Two proposed lower bounds for three attracting masses, 1, 1 and 3

In the 3D continuum (ħ = 1), three particles with masses 1, 1 and 3 have
H = p₁²/2 + p₂²/2 + p₃²/6 − 1/r₁₂ − 3/r₁₃ − 1/r₂₃.
E is the bottom of the spectrum at zero total momentum, with no exchange symmetry imposed.
Test these claims.
(a) The local energy of exp(−r₁₂/4 − 9r₁₃/8 − 3r₂₃/8) is at least its value for a large triangle, where the 1/r terms vanish and no cosine exceeds 1: E ≥ (−1/4 − 27/8 − 3/8 − 9/8 − 3/8 − 9/16)/4.
(b) E is concave in the inverse masses and couplings, so they may be replaced by their means, 7/9 and 5/3. Hall and Post's bound then gives E ≥ −(9/8)·(5/3)²/(7/9).

Final and intermediate bounds are rounded outwards (lower ones down, upper ones up) unless marked otherwise, with their coefficients rounded in the safe direction. The gap comes from the printed bounds.

1. A trial state. Any state's mean energy bounds E from above. Put r₁₂ = x + y, r₁₃ = x + z, r₂₃ = y + z, with volume r₁₂r₁₃r₂₃ dx dy dz. For the weight exp(−αx − βy − γz), let Π = αβγ. In units of 1/Π³, the overlap (the integral of 1) is 2(α + β + γ)(αβ + αγ + βγ) − 4Π, and the integral of 1/r₁₂ is 2α²β² + (α + β + γ)Π. By parts, ψ = e^(−F) has ⟨p²⟩ = ⟨∇²F⟩/2. Take ψ = exp(−r₁₂/2 − 5r₁₃/2 − r₂₃).
ψ² has (α, β, γ) = (6, 3, 7), Π = 126 and overlap 2·16·81 − 4·126 = 2088. 1/r₁₂ gives 2·18² + 2016 = 2664, 1/r₁₃ gives 2·42² + 2016 = 5544 and 1/r₂₃ gives 2·21² + 2016 = 2898.
Then p₁² gives (1/2)·2664 + (5/2)·5544 = 15192, p₂² gives (1/2)·2664 + 2898 = 4230 and p₃² gives (5/2)·5544 + 2898 = 16758. The kinetic energy is (1/2)·15192 + (1/2)·4230 + (1/6)·16758 = 12504 and the net attraction is 2664 + 3·5544 + 2898 = 22194.
Multiplying the exponents by λ gives ⟨H⟩ ≤ 5.9886λ² − 10.629λ. At λ ≈ 0.8874, E ≤ −10.629²/(4·5.9886) ≤ −4.716.

2. A bound that holds. Each of these momenta is conjugate to its pair's separation, and is squared using p₁ + p₂ + p₃ = 0:
k₁₂ = p₁/5 − 0.8p₂, k₁₂² = p₁²/5 + 0.8p₂² − 0.16p₃²
k₁₃ = 0.7p₁ − 0.3p₃, k₁₃² = 0.7p₁² − 0.21p₂² + 0.3p₃²
k₂₃ = 0.9p₂ − p₃/10, k₂₃² = −0.09p₁² + 0.9p₂² + p₃²/10
The kinetic energy is at least 0.394k₁₂² + 0.647k₁₃² + 0.356k₂₃², term by term:
p₁²: 0.2·0.394 + 0.7·0.647 − 0.09·0.356 ≤ 1/2
p₂²: 0.8·0.394 − 0.21·0.647 + 0.9·0.356 ≤ 1/2
p₃²: −0.16·0.394 + 0.3·0.647 + 0.1·0.356 ≤ 1/6
As ak² − g/r ≥ −g²/(4a), E ≥ −(1/0.394 + 9/0.647 + 1/0.356)/4 ≥ −4.815.

3. The claims.
(a) comes to −1.516 (rounded down), and is false: the trial state lies at least 3.2 below it. Those exponents are half the cusp values, so −1/(2r₁₂) − 3/(2r₁₃) − 1/(2r₂₃) is left over and the local energy has no lower bound.
(b) comes to −4.018 (rounded down), and is false: the trial state lies at least 0.698 below it. Concavity runs the other way: the symmetric system is the mean of the six relabellings of this one, so its energy is at least E.

Result: −4.815 ≤ E ≤ −4.716. The gap is 2.1% of the trial state's total binding, 4.716.